Kambe's coupling scheme for a Heisenberg magnet on a graph of five sites and seven bonds

Site i has spin sᵢ and spin vector Sᵢ (ħ = 1). Find the lowest eigenvalue E₀, and the fields h at which the magnetization jumps when −hΣᵢ Sᵢᶻ is added, for
  (a) H = −2S₁·S₂ + 3S₁·S₃ + 3S₁·S₅ + 3S₂·S₃ + 3S₂·S₅ + 3S₃·S₅ + 3S₄·S₅, with spin 1/2 on sites 1, 2, 3 and 5; 1 on site 4
  (b) H = S₁·S₂ + 2S₁·S₃ + 3S₁·S₅ + 2S₂·S₃ + 3S₂·S₅ + 3S₃·S₅ + 3S₄·S₅, with spin 1/2 on sites 1, 2, 3 and 5; 1 on site 4
  (c) H = 3S₁·S₂ + 2S₁·S₃ + 3S₁·S₅ + 2S₂·S₃ + 3S₂·S₅ + 3S₃·S₅ + 3S₄·S₅, with spin 3/2 on sites 1, 2 and 3; 1/2 on sites 4 and 5
  (d) H = 2S₁·S₂ + S₁·S₃ + S₁·S₅ + S₂·S₃ + S₂·S₅ + S₃·S₅ + S₄·S₅, with all spins 3/2

(a) Let A = S₁ + S₂, B = A + S₃, C = B + S₄, S = C + S₅. Then
  H = −2S₁·S₂ + 3A·S₃ + 3C·S₅ = −(5/2)A² + (3/2)B² − (3/2)C² + (3/2)S² − 3/4.
These squares commute, a group of spin p has the square p(p + 1), and only the triangle rule ties their spins. For each spin of each group, keep the least sum of the terms within it, with the spins of its two parts that reach it:
  For A, spin 0 gives 0; 1 gives −5
  For B, spin 1/2 from (1, 1/2) gives −5 + 9/8 = −31/8; 3/2 from (1, 1/2) gives −5 + 45/8 = 5/8
  For C, spin 1/2 from (1/2, 1) gives −31/8 − 9/8 = −5; 3/2 from (1/2, 1) gives −31/8 − 45/8 = −19/2; 5/2 from (3/2, 1) gives 5/8 − 105/8 = −25/2
  For S, spin 0 from (1/2, 1/2) gives −5; 1 from (3/2, 1/2) gives −19/2 + 3 = −13/2; 2 from (5/2, 1/2) gives −25/2 + 9 = −7/2; 3 from (5/2, 1/2) gives −25/2 + 18 = 11/2

So E₀ = −13/2 − 3/4 = −29/4, at total spin 1. Minimizing each square separately would give −71/4, 145% too low. The slopes of the lower convex hull of the last line are the fields: the magnetization jumps to 2 at h = 3 and to 3 at h = 9.

(b) With the same groups,
  H = S₁·S₂ + 2A·S₃ + 3C·S₅ = −(1/2)A² + B² − (3/2)C² + (3/2)S² − 21/8.
The least partial sums are
  For A, spin 0 gives 0; 1 gives −1
  For B, spin 1/2 from (1, 1/2) gives −1 + 3/4 = −1/4; 3/2 from (1, 1/2) gives −1 + 15/4 = 11/4
  For C, spin 1/2 from (1/2, 1) gives −1/4 − 9/8 = −11/8; 3/2 from (1/2, 1) gives −1/4 − 45/8 = −47/8; 5/2 from (3/2, 1) gives 11/4 − 105/8 = −83/8
  For S, spin 0 from (1/2, 1/2) gives −11/8; 1 from (3/2, 1/2) gives −47/8 + 3 = −23/8; 2 from (5/2, 1/2) gives −83/8 + 9 = −11/8; 3 from (5/2, 1/2) gives −83/8 + 18 = 61/8

So E₀ = −23/8 − 21/8 = −11/2, at total spin 1. Minimizing each square separately would give −16, 191% too low. The magnetization jumps to 2 at h = 3/2 and to 3 at h = 9.

(c) With the same groups,
  H = 3S₁·S₂ + 2A·S₃ + 3C·S₅ = (1/2)A² + B² − (3/2)C² + (3/2)S² − 129/8.
The least partial sums are
  For A, spin 0 gives 0; 1 gives 1; 2 gives 3; 3 gives 6
  For B, spin 1/2 from (1, 3/2) gives 1 + 3/4 = 7/4; 3/2 from (0, 3/2) gives 15/4; 5/2 from (1, 3/2) gives 1 + 35/4 = 39/4; 7/2 from (2, 3/2) gives 3 + 63/4 = 75/4; 9/2 from (3, 3/2) gives 6 + 99/4 = 123/4
  For C, spin 0 from (1/2, 1/2) gives 7/4; 1 from (1/2, 1/2) gives 7/4 − 3 = −5/4; 2 from (3/2, 1/2) gives 15/4 − 9 = −21/4; 3 from (5/2, 1/2) gives 39/4 − 18 = −33/4; 4 from (7/2, 1/2) gives 75/4 − 30 = −45/4; 5 from (9/2, 1/2) gives 123/4 − 45 = −57/4
  For S, spin 1/2 from (1, 1/2) gives −5/4 + 9/8 = −1/8; 3/2 from (2, 1/2) gives −21/4 + 45/8 = 3/8; 5/2 from (3, 1/2) gives −33/4 + 105/8 = 39/8; 7/2 from (4, 1/2) gives −45/4 + 189/8 = 99/8; 9/2 from (5, 1/2) gives −57/4 + 297/8 = 183/8; 11/2 from (5, 1/2) gives −57/4 + 429/8 = 315/8

So E₀ = −1/8 − 129/8 = −65/4, at total spin 1/2. Minimizing each square separately would give −237/4, 265% too low. The magnetization jumps to 3/2 at h = 1/2, to 5/2 at h = 9/2, to 7/2 at h = 15/2, to 9/2 at h = 21/2 and to 11/2 at h = 33/2.

(d) With the same groups,
  H = 2S₁·S₂ + A·S₃ + C·S₅ = (1/2)A² + (1/2)B² − (1/2)C² + (1/2)S² − 45/4.
The least partial sums are
  For A, spin 0 gives 0; 1 gives 1; 2 gives 3; 3 gives 6
  For B, spin 1/2 from (1, 3/2) gives 1 + 3/8 = 11/8; 3/2 from (0, 3/2) gives 15/8; 5/2 from (1, 3/2) gives 1 + 35/8 = 43/8; 7/2 from (2, 3/2) gives 3 + 63/8 = 87/8; 9/2 from (3, 3/2) gives 6 + 99/8 = 147/8
  For C, spin 0 from (3/2, 3/2) gives 15/8; 1 from (1/2, 3/2) gives 11/8 − 1 = 3/8; 2 from (1/2, 3/2) gives 11/8 − 3 = −13/8; 3 from (3/2, 3/2) gives 15/8 − 6 = −33/8; 4 from (5/2, 3/2) gives 43/8 − 10 = −37/8; 5 from (7/2, 3/2) gives 87/8 − 15 = −33/8; 6 from (9/2, 3/2) gives 147/8 − 21 = −21/8
  For S, spin 1/2 from (2, 3/2) gives −13/8 + 3/8 = −5/4; 3/2 from (3, 3/2) gives −33/8 + 15/8 = −9/4; 5/2 from (4, 3/2) gives −37/8 + 35/8 = −1/4; 7/2 from (4, 3/2) gives −37/8 + 63/8 = 13/4; 9/2 from (4, 3/2) gives −37/8 + 99/8 = 31/4; 11/2 from (4, 3/2) gives −37/8 + 143/8 = 53/4; 13/2 from (5, 3/2) gives −33/8 + 195/8 = 81/4; 15/2 from (6, 3/2) gives −21/8 + 255/8 = 117/4

So E₀ = −9/4 − 45/4 = −27/2, at total spin 3/2. Minimizing each square separately would give −63/2, 133% too low. The magnetization jumps to 5/2 at h = 2, to 7/2 at h = 7/2, to 9/2 at h = 9/2, to 11/2 at h = 11/2, to 13/2 at h = 7 and to 15/2 at h = 9.